Weighted Anderson clusters for a spin-(½, ½, 1, 1) Heisenberg strip with four sites, one square and two pentagons per cell

Each cell n ∈ ℤ has spins aₙ, bₙ, cₙ and dₙ of lengths ½, ½, 1 and 1 (ħ = 1), and

H = Σₙ [aₙ·bₙ + aₙ·dₙ + bₙ·cₙ + bₙ·aₙ₊₁ + cₙ·dₙ + dₙ·bₙ₊₁].

Bound the ground-state energy per cell, e, by sharing each coupling among its copies in a finite cluster, equally and then optimally.

Gaps come from the printed, rounded bounds.

If the translates of K add up to H, then e is at least K's lowest level. All bounds are verified and rounded outwards. On the consecutive sites a₁, b₁, c₁, d₁, a₂, b₂ (written a₁…b₂), equal shares give

K = (1/2) (a₁·b₁ + a₂·b₂) + a₁·d₁ + b₁·c₁ + b₁·a₂ + c₁·d₁ + d₁·b₂.

The sectors of K begin at −4.129 for total spin 0 (6 multiplets), −4.180 for 1 (13), −2.605 for 2 (11), −0.266 for 3 (5) and 3 for 4 (1). So e ≥ −4.180.

The lowest multiplet has ⟨a₁·b₁⟩ = −0.27 and ⟨a₂·b₂⟩ = 0.17. To first order, moving part of a positive coupling to a copy with a higher mean raises the level. Optimizing and rounding gives

K = 0.44 a₁·b₁ + 0.56 a₂·b₂ + a₁·d₁ + b₁·c₁ + b₁·a₂ + c₁·d₁ + d₁·b₂.

The sectors of K begin at −4.151 for total spin 0, −4.1543 for 1, −2.584 for 2, −0.258 for 3 and 3 for 4. So e ≥ −4.155. This cluster's −4.153 in the table below uses the shares before rounding.

Matrix-product states of bond dimension χ give e ≤ −3.385 (χ = 2), −3.826 (χ = 4), −3.925 (χ = 8), −3.932 (χ = 16) and −3.933 (χ = 32 to 48). For 10 of the 18 clusters tried, picked by their results, the table has the lower bound with equal shares, that level's total spin, and the bound with optimized shares. A gap is the distance to −3.933 as a fraction of |e| ≈ 3.933.

cluster | spins | states | equal shares | total spin | gap | optimized | gap | time
a₁…b₂ | 6 | 144 | −4.180 | 1 | 6.3% | −4.153 | 5.6% | 0.03 s
a₁…c₂ | 7 | 432 | −4.277 | 0 | 8.7% | −4.121 | 4.8% | 0.07 s
d₁…b₃ | 7 | 432 | −4.131 | 1 | 5.0% | −4.061 | 3.3% | 0.06 s
b₁…d₂ | 7 | 648 | −4.191 | ½ | 6.6% | −4.135 | 5.1% | 0.06 s
c₁…a₃ | 7 | 648 | −4.418 | ½ | 12% | −4.352 | 11% | 0.06 s
d₁…c₃ | 8 | 1296 | −4.211 | 2 | 7.1% | −4.060 | 3.2% | 0.1 s
b₁…b₃ | 9 | 2592 | −4.154 | ½ | 5.6% | −4.001 | 1.7% | 0.2 s
a₁…b₃ | 10 | 5184 | −4.072 | 0 | 3.5% | −3.986 | 1.3% | 0.3 s
a₁…c₃ | 11 | 15552 | −4.064 | 0 | 3.3% | −3.972 | 0.99% | 2 s
d₁…b₄ | 11 | 15552 | −4.066 | 1 | 3.4% | −3.972 | 0.99% | 1 s

So −3.972 ≤ e ≤ −3.933. The lower bound comes from the row d₁…b₄, whose shares are listed below. Optimized, d₁…b₃ already beats the −4.064 of eleven spins with equal shares. The cluster c₁…a₃, which cuts a₁·d₁, b₁·c₁, b₁·a₂ on the left and a₃·b₃, a₃·d₃, d₂·b₃ on the right, leaves an optimized gap of 0.419, which is 3.3 times the 0.128 of d₁…b₃, which cuts a₁·d₁, b₁·a₂, c₁·d₁ on the left and a₃·d₃, b₃·c₃, b₃·a₄ on the right.

On d₁…b₄, the rounded shares below, listed from left to right, prove e ≥ −3.972. At the optimum, some state of the lowest level gives all copies of a term one mean. The means are uncertified.

term | copies' means at equal shares | new shares | common mean at the optimum | trial state
aₙ·bₙ | −0.30, −0.30, −0.70 | 0.24, 0.66, 0.1 | −0.326 | −0.354
aₙ·dₙ | −0.85, −0.87 | 0.33, 0.67 | −0.819 | −0.826
bₙ·cₙ | −0.73, −0.86 | 0.37, 0.63 | −0.769 | −0.782
bₙ·aₙ₊₁ | −0.10, −0.05 | 0.62, 0.38 | −0.100 | −0.045
cₙ·dₙ | −1.59, −1.54 | 0.38, 0.62 | −1.560 | −1.579
dₙ·bₙ₊₁ | −0.57, −0.22, −0.21 | 0.13, 0.58, 0.29 | −0.398 | −0.348

Periodic rings have the uncertified energies per cell −3.8578 for 2 cells (above [−3.972, −3.933]) and −3.9462 for 3 (inside).

With coupling J on dₙ·bₙ₊₁, the cluster a₁…b₂ has these rounded best shares. The upper bounds use χ ≤ 16.

J | equal-share bound | shares of aₙ·bₙ | e ≥ | e ≤
0.25 | −4.019 | 0.85, 0.15 | −3.895 | −3.809
0.5 | −4.005 | 0.7, 0.3 | −3.927 | −3.821
1.5 | −4.614 | 0.25, 0.75 | −4.522 | −4.161
2 | −5.078 | 0.1, 0.9 | −4.948 | −4.482